BeHe₅¹³⁺ as a pentagonal pyramid: a two-sided bound from Temple's inequality, with the next level bounded by Sturmians

An electron moves around these fixed nuclei, with positions (x, y, z) in bohr:
  1: charge 4 at (0, 0, 0.059)
  2: charge 2 at (0.238, 0, −0.095)
  3: charge 2 at (0.074, 0.227, −0.095)
  4: charge 2 at (−0.193, 0.14, −0.095)
  5: charge 2 at (−0.193, −0.14, −0.095)
  6: charge 2 at (0.074, −0.227, −0.095)
E is the ground-state energy. In atomic units, without the constant repulsion between the nuclei, H = −∇²/2 + V, where V is the sum over the nuclei of −(charge)/(distance from the nucleus). Write Δ for ∇².
A variational calculation with many Gaussians gives E ≈ −40.881 (computed). It guides the search, but the proof does not rely on it. The task is to bound E from both sides, without a basis set. Proved bounds are rounded outwards at each step, and the window comes from the printed bounds.

Let E₁ be the next level among states that are even in y, as the lowest one is. On these states (H − E)(H − E₁) ≥ 0, as no level lies between. For a trial state with mean ⟨H⟩ < E₁ and variance σ² = ⟨H²⟩ − ⟨H⟩², that gives
  ⟨H⟩ − σ²/(E₁ − ⟨H⟩) ≤ E ≤ ⟨H⟩ (Temple's inequality).
E₁ may be replaced by a proved lower bound that is still above ⟨H⟩, but not by a variational estimate, which is too high. So first bound E₁ from below.

Let T = (k² − ∇²)/2. By the Birman–Schwinger principle, H has as many levels below −k²/2 as −kT⁻¹V has eigenvalues above k. For one nucleus of charge Z, that operator's eigenvalues are Z/n, and its eigenfunctions are the Sturmians of shell n, which are hydrogen-like orbitals that all have the exponent k. Keep the shells n ≤ N on each nucleus, and raise its other eigenvalues to Z/(N + 1). In the inner product ⟨f|T|g⟩, that gives
  −kT⁻¹V ≤ C + F,
where the number C is the sum of Z/(N + 1) over the nuclei, and F is the sum of Z(1/n − 1/(N + 1)) times the projection on each shell that is kept. F has finite rank, so its eigenvalues are those of a small matrix of the Sturmians' overlaps. These are polynomials times exponentials, such as (1 + kR) exp(−kR) for two 1s Sturmians a distance R apart. If C plus F's second largest eigenvalue on these states is at most k, then E₁ ≥ −k²/2. Each step tries one more shell on each group of nuclei, up to N = 3, and keeps the best if it gains enough. Here are the smallest such k, rounded up, as shells are added, where N is listed for the groups of nuclei {1} and {2, 3, 4, 5, 6}:
  N | size of the matrix | C | k | F's two largest eigenvalues | −k²/2, rounded down
  1, 1 | 4 | 7.000 | 8.02 | 3.029, 1.015 | −32.2
  2, 1 | 7 | 6.333 | 7.81 | 3.735, 1.469 | −30.5
  1, 2 | 15 | 5.333 | 7.06 | 4.719, 1.723 | −25.0 (kept)
  2, 2 | 18 | 4.667 | 6.86 | 5.474, 2.189 | −23.6 (kept)
  1, 3 | 39 | 4.500 | 6.92 | 5.581, 2.410 | −24.0
One more step, not shown, raises the bound by less than 5% of its distance from the computed E, so it is not kept. At k = 6.86, the condition was verified in interval arithmetic, which proves E₁ ≥ −23.6.

Terms that are alike share a coefficient, and are written as sums:
  Σ is over all the nuclei
  Σ_A is over nucleus 1
  Σ_B is over nuclei 2, 3, 4, 5 and 6
  Σ_K is over the pairs (1, 2), (1, 3), (1, 4), (1, 5) and (1, 6), 0.28 apart
  Σ_L is over the pairs (2, 3), (2, 6), (3, 4), (4, 5) and (5, 6), 0.28 apart
Inside a sum, a is the electron's distance from the first nucleus and b from the second. So |∇a| = 1 and Δa = 2/a, and c = ∇a·∇b is the cosine of the angle between the directions to the two nuclei. Also r² = x² + y² + z².

Now take ψ = P, with P a combination of Slater-like functions, so that Hψ = VP − ΔP/2. The variance is the mean square of Hψ/ψ − ⟨H⟩, the deviation of the local energy. The tables of regions show where that is large, but do not steer the search. Each round scans a fixed list of functions, with exponents and constants sized from the variational calculation, skipping any that are nearly combinations of those in use. Of the candidates that do not raise ⟨H⟩ too far, it keeps the one that gives the least σ². The others shown are sampled afterwards, favouring a low σ² or ⟨H⟩ but leaving out near-ties with the one kept. These rounds are only computed, and the last state is then treated rigorously.

Using the computed E, draw an exponent at random near 0.9√(−2E), and round it. Start with equal orbitals on all the nuclei, P = Σ(exp(−8a)).
Then ⟨H⟩ ≈ −38.4 and σ² ≈ 510. Temple's correction is about 510/15 ≈ 34.

Round 1. The variance comes from these regions:
  region | probability | share of σ² | mean deviation there
  within 0.1 of nucleus 1 | 4% | 3% | −10
  within 0.1 of nucleus 2, 3, 4, 5 or 6 | 16% | 84% | 28
  in between | 79% | 13% | −5
  over 0.5 from every nucleus | 1% | under 0.5% | −0.4
Some of the candidates have these Laplacians:
  f = Σ_K(exp(−4a − 4b)), Δf = Σ_K((−8/a − 8/b + 32 + 32c) exp(−4a − 4b)).
  f = z² exp(−8√(0.05 + r²))/(0.05 + r²), Δf = (2/(0.05 + r²) − 56z²/((0.05 + r²)√(0.05 + r²)) − 14z²/(0.05 + r²)² + 64r²z²/(0.05 + r²)² + 40r²z²/((0.05 + r²)²√(0.05 + r²)) + 8r²z²/(0.05 + r²)³) exp(−8√(0.05 + r²)).
  f = Σ_A(a exp(−20a)), Δf = Σ_A((2/a − 80 + 400a) exp(−20a)).
  f = Σ_K((b − a) exp(−8b)), Δf = Σ_K((−2/a + 2/b − 32 + 16a/b − 64a + 64b + 16c) exp(−8b)).
  f = Σ_B(a exp(−20a)), Δf = Σ_B((2/a − 80 + 400a) exp(−20a)).
With the coefficients that minimize σ² for each of the 86 candidates, the results include:
  function | its coefficient | ⟨H⟩ | σ²
  Σ_K(exp(−4a − 4b)) | 42 | −40.78 | 6.64
  z² exp(−8√(0.05 + r²))/(0.05 + r²) | 9.1 | −38.33 | 431
  Σ_A(a exp(−20a)) | 4.7 | −38.62 | 484
  Σ_K((b − a) exp(−8b)) | 2.1 | −40.78 | 21.8
  Σ_B(a exp(−20a)) | 5.5 | −37.88 | 363
  Σ_L(exp(−8b)/(0.5 + a) + exp(−8a)/(0.5 + b)) | −0.25 | −39.47 | 309
Keep Σ_K(exp(−4a − 4b)). Rounded, P = Σ(exp(−8a)) + 40 Σ_K(exp(−4a − 4b)).
Then ⟨H⟩ ≈ −40.78 and σ² ≈ 6.6. Temple's correction is about 6.6/17 ≈ 0.39.

Round 2. The variance comes from these regions:
  region | probability | share of σ² | mean deviation there
  within 0.1 of nucleus 1 | 9% | 22% | 2.6
  within 0.1 of nucleus 2, 3, 4, 5 or 6 | 10% | 15% | 0.7
  in between | 80% | 63% | −0.4
  over 0.5 from every nucleus | 1% | under 0.5% | 1.9
Some of the candidates have these Laplacians:
  f = z² exp(−15√(0.05 + r²)), Δf = (2 + 225r²z²/(0.05 + r²) + 15r²z²/((0.05 + r²)√(0.05 + r²)) − 105z²/√(0.05 + r²)) exp(−15√(0.05 + r²)).
  f = Σ_K(exp(−7.5a − 7.5b)), Δf = Σ_K((−15/a − 15/b + 112.5(1 + c)) exp(−7.5a − 7.5b)).
  f = Σ_L(ab exp(−4a − 4b)), Δf = Σ_L((2a/b + 2b/a − 8a(2 + c) − 8b(2 + c) + 2c + 32ab(1 + c)) exp(−4a − 4b)).
  f = Σ_K(exp(−10a − 10b)), Δf = Σ_K((−20/a − 20/b + 200 + 200c) exp(−10a − 10b)).
  f = Σ_L((a − b)² exp(−4a − 4b)), Δf = Σ_L((4(a − b)/a − 8(a − b)²/a − 4(a − b)/b − 8(a − b)²/b + 4(1 − c) + 32(1 + c)(a − b)²) exp(−4a − 4b)).
With the coefficients that minimize σ² for each of the 85 candidates, the results include:
  function | its coefficient | ⟨H⟩ | σ²
  z² exp(−15√(0.05 + r²)) | 5300 | −40.823 | 2.78
  Σ_K(exp(−7.5a − 7.5b)) | −6.5 | −40.823 | 3.62
  Σ_L(ab exp(−4a − 4b)) | 14 | −40.794 | 5.42
  Σ_K(exp(−10a − 10b)) | −8.5 | −40.820 | 3.90
  Σ_L((a − b)² exp(−4a − 4b)) | −11 | −40.854 | 3.25
Keep z² exp(−15√(0.05 + r²)). Rounded, P = Σ(exp(−8a)) + 40 Σ_K(exp(−4a − 4b)) + 5000z² exp(−15√(0.05 + r²)).
Then ⟨H⟩ ≈ −40.82 and σ² ≈ 2.8. Temple's correction is about 2.8/17 ≈ 0.16.

Round 3. The variance comes from these regions:
  region | probability | share of σ² | mean deviation there
  within 0.1 of nucleus 1 | 8% | 15% | 1.3
  within 0.1 of nucleus 2, 3, 4, 5 or 6 | 10% | 23% | within ±0.05
  in between | 81% | 61% | −0.1
  over 0.5 from every nucleus | 1% | 1% | 1.4
Some of the candidates have these Laplacians:
  f = Σ_L(ab exp(−7.5a − 7.5b)), Δf = Σ_L((2a/b + 2b/a − 15a(2 + c) − 15b(2 + c) + 2c + 112.5ab(1 + c)) exp(−7.5a − 7.5b)).
  f = Σ_B(exp(−15a)), Δf = Σ_B((225 − 30/a) exp(−15a)).
  f = Σ_K((b² − a²) exp(−15b)), Δf = Σ_K((30a²/b − 90b − 225a² + 60ac + 225b²) exp(−15b)).
  f = Σ_B(a² exp(−8a)), Δf = Σ_B((6 − 48a + 64a²) exp(−8a)).
  f = Σ_A(a² exp(−15a)), Δf = Σ_A((6 − 90a + 225a²) exp(−15a)).
With the coefficients that minimize σ² for each of the 84 candidates, the results include:
  function | its coefficient | ⟨H⟩ | σ²
  Σ_L(ab exp(−7.5a − 7.5b)) | 83 | −40.871 | 0.833
  Σ_B(exp(−15a)) | −0.47 | −40.856 | 1.54
  Σ_K((b² − a²) exp(−15b)) | 4.7 | −40.843 | 2.36
  Σ_L((a − b)² exp(−4a − 4b)) | −11 | −40.866 | 1.27
  Σ_B(a² exp(−8a)) | 7.1 | −40.828 | 2.68
  Σ_A(a² exp(−15a)) | no gain (meaning under about 1%)
Keep Σ_L(ab exp(−7.5a − 7.5b)). Rounded, P = Σ(exp(−8a)) + 10 Σ_K(exp(−4a − 4b)) + 1200z² exp(−15√(0.05 + r²)) + 80 Σ_L(ab exp(−7.5a − 7.5b)).
Then ⟨H⟩ ≈ −40.871 and σ² ≈ 0.84. Temple's correction is about 0.84/17 ≈ 0.049.

Round 4. The variance comes from these regions:
  region | probability | share of σ² | mean deviation there
  within 0.1 of nucleus 1 | 8% | 20% | −0.5
  within 0.1 of nucleus 2, 3, 4, 5 or 6 | 10% | 27% | 0.5
  in between | 81% | 52% | within ±0.05
  over 0.5 from every nucleus | 1% | 1% | 0.8
Some of the candidates have these Laplacians:
  f = Σ_L(b exp(−8a) + a exp(−8b)), Δf = Σ_L((2/b − 16b/a + 64b − 16c) exp(−8a) + (2/a − 16a/b + 64a − 16c) exp(−8b)).
  f = z exp(−8√(0.2 + r²))/(0.2 + r²), Δf = (−40z/((0.2 + r²)√(0.2 + r²)) − 10z/(0.2 + r²)² + 64r²z/(0.2 + r²)² + 40r²z/((0.2 + r²)²√(0.2 + r²)) + 8r²z/(0.2 + r²)³) exp(−8√(0.2 + r²)).
  f = Σ_L((a + b)² exp(−4a − 4b)), Δf = Σ_L((4(a + b)/a − 8(a + b)²/a + 4(a + b)/b − 8(a + b)²/b + 4(1 + c) − 32(1 + c)(a + b) + 32(1 + c)(a + b)²) exp(−4a − 4b)).
  f = Σ_K(exp(−4a − 4b)/(a + b)), Δf = Σ_K((−8/(a(a + b)) − 8/(b(a + b)) + 32(1 + c)/(a + b) − 2/(a(a + b)²) − 2/(b(a + b)²) + 16(1 + c)/(a + b)² + 4(1 + c)/(a + b)³) exp(−4a − 4b)).
With the coefficients that minimize σ² for each of the 83 candidates, the results include:
  function | its coefficient | ⟨H⟩ | σ²
  Σ_L(b exp(−8a) + a exp(−8b)) | −0.35 | −40.872 | 0.747
  z exp(−8√(0.2 + r²))/(0.2 + r²) | −15 | −40.878 | 0.631
  Σ_L((a + b)² exp(−4a − 4b)) | no gain
  Σ_L((a − b)² exp(−4a − 4b)) | −6.8 | −40.874 | 0.593
  Σ_K(exp(−4a − 4b)/(a + b)) | no gain
  z² exp(−8√(0.05 + r²))/(0.05 + r²) | 8.3 | −40.871 | 0.804
Keep Σ_L((a − b)² exp(−4a − 4b)). Rounded, P = Σ(exp(−8a)) + 5.5 Σ_K(exp(−4a − 4b)) + 600z² exp(−15√(0.05 + r²)) + 34 Σ_L(ab exp(−7.5a − 7.5b)) − 7 Σ_L((a − b)² exp(−4a − 4b)).
Then ⟨H⟩ ≈ −40.874 and σ² ≈ 0.60. Temple's correction is about 0.60/17 ≈ 0.035.

Round 5. The variance comes from these regions:
  region | probability | share of σ² | mean deviation there
  within 0.1 of nucleus 1 | 8% | 29% | within ±0.05
  within 0.1 of nucleus 2, 3, 4, 5 or 6 | 10% | 26% | 0.2
  in between | 81% | 43% | within ±0.05
  over 0.5 from every nucleus | 1% | 2% | 1.1
Some of the candidates have these Laplacians:
  f = exp(−15√(0.2 + r²)), Δf = (225r²/(0.2 + r²) + 15r²/((0.2 + r²)√(0.2 + r²)) − 45/√(0.2 + r²)) exp(−15√(0.2 + r²)).
  f = exp(−15√(0.05 + r²)), Δf = (225r²/(0.05 + r²) + 15r²/((0.05 + r²)√(0.05 + r²)) − 45/√(0.05 + r²)) exp(−15√(0.05 + r²)).
  f = Σ_K(b² exp(−8a)), Δf = Σ_K((6 − 16b²/a + 64b² − 32bc) exp(−8a)).
With the coefficients that minimize σ² for each of the 82 candidates, the results include:
  function | its coefficient | ⟨H⟩ | σ²
  exp(−15√(0.2 + r²)) | 230 | −40.8757 | 0.455
  z exp(−8√(0.2 + r²))/(0.2 + r²) | −6.4 | −40.8787 | 0.494
  exp(−15√(0.05 + r²)) | 8.1 | −40.8775 | 0.390
  Σ_K(b² exp(−8a)) | −0.42 | −40.8777 | 0.520
Keep exp(−15√(0.05 + r²)). Rounded, P = Σ(exp(−8a)) + 3.4 Σ_K(exp(−4a − 4b)) + 430z² exp(−15√(0.05 + r²)) + 23 Σ_L(ab exp(−7.5a − 7.5b)) − 8 Σ_L((a − b)² exp(−4a − 4b)) + 8 exp(−15√(0.05 + r²)).
Then ⟨H⟩ ≈ −40.878 and σ² ≈ 0.40. Temple's correction is about 0.40/17 ≈ 0.024.

Round 6. The variance comes from these regions:
  region | probability | share of σ² | mean deviation there
  within 0.1 of nucleus 1 | 8% | 22% | 0.2
  within 0.1 of nucleus 2, 3, 4, 5 or 6 | 10% | 19% | 0.2
  in between | 81% | 56% | within ±0.05
  over 0.5 from every nucleus | 1% | 3% | 1.0
Some of the candidates have these Laplacians:
  f = Σ_K(exp(−8b)/(0.2 + a)), Δf = Σ_K((−16/(b(0.2 + a)) + 64/(0.2 + a) − 2/(a(0.2 + a)²) + 16c/(0.2 + a)² + 2/(0.2 + a)³) exp(−8b)).
  f = Σ_K((a − b)² exp(−4a − 4b)), Δf = Σ_K((4(a − b)/a − 8(a − b)²/a − 4(a − b)/b − 8(a − b)²/b + 4(1 − c) + 32(1 + c)(a − b)²) exp(−4a − 4b)).
With the coefficients that minimize σ² for each of the 81 candidates, the results include:
  function | its coefficient | ⟨H⟩ | σ²
  Σ_K(exp(−8b)/(0.2 + a)) | −0.031 | −40.8771 | 0.378
  Σ_K((a − b)² exp(−4a − 4b)) | −0.24 | −40.8776 | 0.384
  exp(−15√(0.2 + r²)) | 110 | −40.8775 | 0.358
  z exp(−8√(0.2 + r²))/(0.2 + r²) | −1.9 | −40.8783 | 0.375
  Σ_K(exp(−10a − 10b)) | −0.47 | −40.8767 | 0.317
Keep Σ_K(exp(−10a − 10b)). Rounded, P = Σ(exp(−8a)) + 3.3 Σ_K(exp(−4a − 4b)) + 350z² exp(−15√(0.05 + r²)) + 14 Σ_L(ab exp(−7.5a − 7.5b)) − 8.8 Σ_L((a − b)² exp(−4a − 4b)) + 6 exp(−15√(0.05 + r²)) − 0.5 Σ_K(exp(−10a − 10b)).
Then ⟨H⟩ ≈ −40.877 and σ² ≈ 0.32. Temple's correction is about 0.32/17 ≈ 0.019.

Round 7. The variance comes from these regions:
  region | probability | share of σ² | mean deviation there
  within 0.1 of nucleus 1 | 8% | 11% | −0.1
  within 0.1 of nucleus 2, 3, 4, 5 or 6 | 10% | 16% | 0.2
  in between | 81% | 69% | within ±0.05
  over 0.5 from every nucleus | 1% | 4% | 1.3
Some of the candidates have these Laplacians:
  f = Σ_K((a² − b²) exp(−20a)), Δf = Σ_K((−120a + 40b²/a + 400a² − 400b² + 80bc) exp(−20a)).
  f = Σ_K(exp(−8a)/(0.5 + b)), Δf = Σ_K((−16/(a(0.5 + b)) + 64/(0.5 + b) − 2/(b(0.5 + b)²) + 16c/(0.5 + b)² + 2/(0.5 + b)³) exp(−8a)).
  f = Σ_L(exp(−7.5a − 7.5b)), Δf = Σ_L((−15/a − 15/b + 112.5(1 + c)) exp(−7.5a − 7.5b)).
  f = Σ_A(a³ exp(−8a)), Δf = Σ_A((12a − 64a² + 64a³) exp(−8a)).
With the coefficients that minimize σ² for each of the 80 candidates, the results include:
  function | its coefficient | ⟨H⟩ | σ²
  Σ_K((a² − b²) exp(−20a)) | −0.19 | −40.8760 | 0.277
  Σ_K(exp(−8a)/(0.5 + b)) | 0.016 | −40.8762 | 0.302
  Σ_L(exp(−7.5a − 7.5b)) | −0.16 | −40.8762 | 0.292
  z exp(−8√(0.2 + r²))/(0.2 + r²) | −5.4 | −40.8789 | 0.230
  Σ_A(a³ exp(−8a)) | −2.2 | −40.8772 | 0.307
Keep z exp(−8√(0.2 + r²))/(0.2 + r²). Rounded, P = Σ(exp(−8a)) + 4.4 Σ_K(exp(−4a − 4b)) + 400z² exp(−15√(0.05 + r²)) + 9 Σ_L(ab exp(−7.5a − 7.5b)) − 9 Σ_L((a − b)² exp(−4a − 4b)) + 3 exp(−15√(0.05 + r²)) − 0.9 Σ_K(exp(−10a − 10b)) − 5z exp(−8√(0.2 + r²))/(0.2 + r²).
Then ⟨H⟩ ≈ −40.879 and σ² ≈ 0.24. Temple's correction is about 0.24/17 ≈ 0.014.
One more round still finds a gain, but only seven rounds were planned, so stop here.

For the last state kept, integration with interval arithmetic on boxes, with separate bounds at the nuclei and far away, gives −40.8799 ≤ ⟨H⟩ ≤ −40.8776 and σ² ≤ 0.237. Temple's correction is at most 0.237/17.2 ≤ 0.0138, which proves −40.8937 ≤ E ≤ −40.8776, a window of 0.016.